Is there a gap in a qubit chain with the moves 001 ↔ 011, 010 ↔ 100 and 110 ↔ 111?

Each site of an infinite chain has the states |0⟩, |1⟩, and H = Σhᵢ, where hᵢ acts on 3 consecutive sites as P₁ + P₂ + P₃ + P₄, with orthogonal projectors on
P₁: |001⟩ − 2|011⟩
P₂: |010⟩ − 2|100⟩
P₃: |110⟩ + 2|111⟩
P₄: |101⟩
Bound Δ, the infimum of the positive spectrum over all finite defects and domain walls between zero-energy states.

All bounds are rounded outwards (lower ones down, upper ones up). The percentage width comes from the printed bounds, as does the percentage after “at least”, which is rounded down.

Up to period 3, the repeating pattern on which no term acts is 0.

Upper bounds. H maps a finite defect in such patterns only to other shapes and positions of it, and any positive level among these is at least Δ (z is the Bloch phase per step, tried at ±1). A search of hundreds of defects for low levels gave this example:
- …000 10000001 000… reaches more than 1000 shapes. Keeping 3, 10, 40, 200, 1000 of them, always adding the narrowest neighbour (widths up to 8, 8, 8, 9, 11), and minimizing ⟨H²⟩/⟨H⟩, which ignores zero modes, gives Δ ≤ 1.77, 0.3024, 0.30009, 0.30006, 0.30006, the last at z = 1.

On 4 sites, h₁+h₂ splits the strings on which it acts into connected classes:
0001 0010 0011 0100 0110 0111 1000: [[1,0,−2,0,0,0,0], [0,2,0,−2,−2,0,0], [−2,0,5,0,0,−2,0], [0,−2,0,5,0,0,−2], [0,−2,0,0,5,2,0], [0,0,−2,0,2,8,0], [0,0,0,−2,0,0,4]]/5, eigenvalues 0, 0.0305, 0.555, 0.852, 1.15, …
0101 1001 1011: [[6,−2,0], [−2,5,−2], [0,−2,9]]/5, eigenvalues 3/5, 7/5, 2
1010 1100 1101 1110 1111: [[6,−2,0,0,0], [−2,5,0,2,0], [0,0,6,0,2], [0,2,0,5,2], [0,0,2,2,8]]/5, characteristic polynomial (x − 2)(625x⁴ − 2500x³ + 3525x² − 2050x + 404), eigenvalues 0.416, 0.863, 1.14, 1.58, …

On 5 sites, h₁+h₂+h₃ has these classes:
the 31 strings connected to 00001: eigenvalues 0.0131, 0.0529, 0.418, 0.446, …

A short certificate, checked exactly, is M = 0.17{h₁,h₂} + 0.6{h₂,h₃} + 0.23{h₃,h₄} + 0.8{h₁,h₃} + 0.2{h₂,h₄} + {h₁,h₄} + ΣᵢΣ_P aᵢ(P) Pᵢ ≥ 0, where h = ΣP:
projector | a₁, a₂, a₃, a₄ | 1 − Σa
P₁ | −0.23, 0.59, 0.32, 0.07 | 0.25
P₂ | 0.07, 0.31, 0.3, 0.07 | 0.25
P₃ | −0.7, 0.35, 0.74, 0.36 | 0.25
P₄ | −0.02, 0.4, 0.3, 0.07 | 0.25
The anticommutators have total weight 1 at each distance up to 3, as in H², and farther terms commute and have products ≥ 0. So the translates of M add up to at most H² − 0.25H, and Δ ≥ 0.25.

Lower bounds. Let εₘ be the least nonzero level of m consecutive terms with open ends. Terms more than 2 apart commute, so their products are ≥ 0, and ‖h‖ ≤ 1. Squaring the block and adding its translates, as Knabe did, then gives Δ ≥ (mεₘ − 2²)/(m − 2), which no length below makes positive. More flexibly, a semidefinite program makes Σᵢⱼhᵢhⱼ/(m − |i − j|) − γΣhᵢ/m + Y⊗1 − 1⊗Y ≥ 0 on the block, where Y acts on the excited states of m − 1 terms, within each class of strings that they connect. Over all translates Y cancels and only distant products are missing, so H² ≥ γH and Δ ≥ γ.
m | largest matrix | εₘ ≥ | in the class of | unknowns in Y | γ | seconds
3 | 31 | 0.0131 | 00001 | 42 | 0.0671 | 0.04
4 | 63 | 0.0137 | 000001 | 496 | 0.2978 | 0.2
5 | 127 | 0.0138 | 0000001 | 2016 | 0.29947 | 4
6 | 255 | 0.0138 | 00000001 | 8128 | 0.29987 | 88

What mattered at m = 4. Each version of that inequality is limited by a worst block state (uncertified), whose products at distance 0, 1, … add up to about the best γ, in units of its energy. With Y = 0 it has 6, 54, 28, 12% of its energy on successive terms, whereas Y forces equal shares.
version | % of its energy in the leading parts of h | products by distance | γ
Y = 0 | P₁: 62, P₃: 24, P₂: 14, the rest: <1 | 1.000, −0.879, −0.593, 0.036 | none
no products beyond distance 2 | P₂: 76, P₁: 19, P₃: 3, P₄: 2 | 1.000, −0.804, 0.032 | 0.228
full | P₂: 75, P₁: 20, P₃: 4, P₄: 1 | 1.000, −0.821, 0.068, 0.051 | 0.2978

So 0.29987 ≤ Δ ≤ 0.30006, a width of 0.063% of the upper bound. The level ε₆ ≤ 0.0139, with <1, <1, 3, 25, 44, 28% of its energy on successive terms, lies at least 95% below Δ: the ends put it inside the bulk gap.